Bottom of the lowest band, from local energies, in a base-centred orthorhombic lattice with space group Amm2

A particle in the infinite continuum has H = −∇² + V, where

V = −3 C₁ − 1.5 C₂ + 4 C₃
C₁ = cos x
C₂ = cos y cos z
C₃ = cos x cos y sin z

The coordinates are the phases bᵢ·r of the conventional cell's reciprocal basis, so ∇² = ∂x² + 1.5∂y² + 2∂z², with energies in units of ħ²b₁²/2m. Reciprocal vectors G = (h, j, l) have integer entries with j + l even, and |G|² = h² + 1.5j² + 2l². Bound the least energy E₀, which is measured from V's mean.

Bounds are rounded outwards (lower ones down, upper ones up). Percentages come from the printed numbers.

Term by term V ≥ −(3×1 + 1.5×1 + 4×1) = −8.5, and subdividing the cell proves V ≥ v = −7.28. To improve on E₀ ≥ −7.28, write H = (∇ + ∇S)†·(∇ + ∇S) + ε, with S real and periodic. Here ε = V + ∇²S − |∇S|² is the local energy of exp(−S). The first term is nonnegative and annihilates exp(−S), so min ε ≤ E₀ ≤ max ε (Barta).

Build S from C₁, C₂ and C₃. Each symmetrized wave C below has −∇²C = tC, so its coefficient in ∇Cᵢ·∇Cⱼ is that in CᵢCⱼ times (tᵢ + tⱼ − t)/2.

wave | t | size at most
C₁ | 1 | 1
C₂ | 3.5 | 1
C₃ | 4.5 | 1
C₄ = cos y sin z | 3.5 | 1
C₅ = cos 2x | 4 | 1
C₆ = cos x cos y cos z | 4.5 | 1
C₇ = cos 2y | 6 | 1
C₈ = cos 2x cos y sin z | 7.5 | 1
C₉ = cos 2z | 8 | 1
C₁₀ = cos x sin 2z | 9 | 1
C₁₁ = cos 2x cos 2y | 10 | 1
C₁₂ = cos 2x cos 2z | 12 | 1
C₁₃ = cos 2y cos 2z | 14 | 1
C₁₄ = cos x cos 2y sin 2z | 15 | 1
C₁₅ = cos 2x cos 2y cos 2z | 18 | 1

C₁² = 1/2 + (1/2) C₅, so |∇C₁|² = 1/2 − (1/2) C₅
C₁C₂ = C₆, so ∇C₁·∇C₂ = 0
C₁C₃ = (1/2) C₄ + (1/2) C₈, so ∇C₁·∇C₃ = (1/2) C₄ − (1/2) C₈
C₂² = 1/4 + (1/4) C₇ + (1/4) C₉ + (1/4) C₁₃, so |∇C₂|² = 7/8 + (1/8) C₇ − (1/8) C₉ − (7/8) C₁₃
C₂C₃ = (1/4) C₁₀ + (1/4) C₁₄, so ∇C₂·∇C₃ = −(1/8) C₁₀ − (7/8) C₁₄
C₃² = 1/8 + (1/8) C₅ + (1/8) C₇ − (1/8) C₉ + (1/8) C₁₁ − (1/8) C₁₂ − (1/8) C₁₃ − (1/8) C₁₅, so |∇C₃|² = 9/16 + (5/16) C₅ + (3/16) C₇ − (1/16) C₉ − (1/16) C₁₁ + (3/16) C₁₂ + (5/16) C₁₃ + (9/16) C₁₅

For S = s₁C₁ + s₂C₂ + s₃C₃, ε has mean −0.5 s₁² − 0.875 s₂² − 0.5625 s₃², and its terms include C₁ times −3 − s₁, C₂ times −1.5 − 3.5 s₂ and C₃ times 4 − 4.5 s₃.

The coefficients −3, −3/7 and 8/9 would make ∇²S cancel V. Tuned for a term-by-term estimate, S = −0.43 C₂ + 0.81 C₃ gives
ε = −0.53084375 − 3 C₁ + 0.005 C₂ + 0.355 C₃ − 0.20503125 C₅ − 0.14613125 C₇ + 0.06411875 C₉ − 0.087075 C₁₀ + 0.04100625 C₁₁ − 0.12301875 C₁₂ − 0.04324375 C₁₃ − 0.609525 C₁₄ − 0.36905625 C₁₅.
The waves add up to at most 5.049 in size, so E₀ ≥ −5.58.

Tuned for the true minimum, S = −0.83 C₁ − 0.31 C₂ + 0.69 C₃ gives
ε = −0.69634375 − 2.17 C₁ − 0.415 C₂ + 0.895 C₃ + 0.5727 C₄ + 0.19566875 C₅ − 0.10128125 C₇ − 0.5727 C₈ + 0.04176875 C₉ − 0.053475 C₁₀ + 0.02975625 C₁₁ − 0.08926875 C₁₂ − 0.06469375 C₁₃ − 0.374325 C₁₄ − 0.26780625 C₁₅.
At (0, 0, 0), ε ≈ −3.54, and subdivision proves −3.54 ≤ ε ≤ 3.2 everywhere.

Since min ε is concave in S, it can be maximized numerically, and then proved by subdivision. The listed waves join S in order of their terms' sizes in the last ε above. The shortfall is measured from the upper end of −2.6967 ≤ E₀ ≤ −2.6966, which Ritz's method and a Schur complement give in 633 fully symmetric functions (the ground state is positive, so it has that symmetry).

waves in S | rounded coefficients of C₁, C₂, C₃ | E₀ ≥ | relative shortfall | time
C₁, C₂ and C₃ | −0.83, −0.31, 0.69 | −3.534 | 31% | 51 ms
+ C₄, C₈ | −1.3, −0.30, 0.65 | −3.245 | 20% | 0.2 s
+ C₅, C₁₄, C₁₅ | −1.5, −0.35, 0.54 | −3.043 | 13% | 0.98 s
+ C₆, C₇, C₉, C₁₀, C₁₁, C₁₂, C₁₃ | −1.5, −0.34, 0.50 | −2.858 | 6.0% | 2.9 s
+ 15 more from the previous row's ε | −1.6, −0.34, 0.63 | −2.765 | 2.5% | 1.1 s

Add one wave to C₁, C₂ and C₃ and optimize again, for six of the twelve others. C₄ with a rounded coefficient of 0.37 gives E₀ ≥ −3.289 (removing 29% of the shortfall), C₅ with 0.058 gives −3.513 (2.5%), C₇ with −0.027 gives −3.415 (14%), C₈ with −0.11 gives −3.325 (25%), C₁₄ with −0.024 gives −3.459 (9.0%) and C₁₅ with −0.031 gives −3.362 (21%).

Second-order perturbation theory gives −3²×(1/2)/1 − 1.5²×(1/4)/3.5 − 4²×(1/8)/4.5 ≈ −5.105, which is provably too low, by about 89% of |E₀|.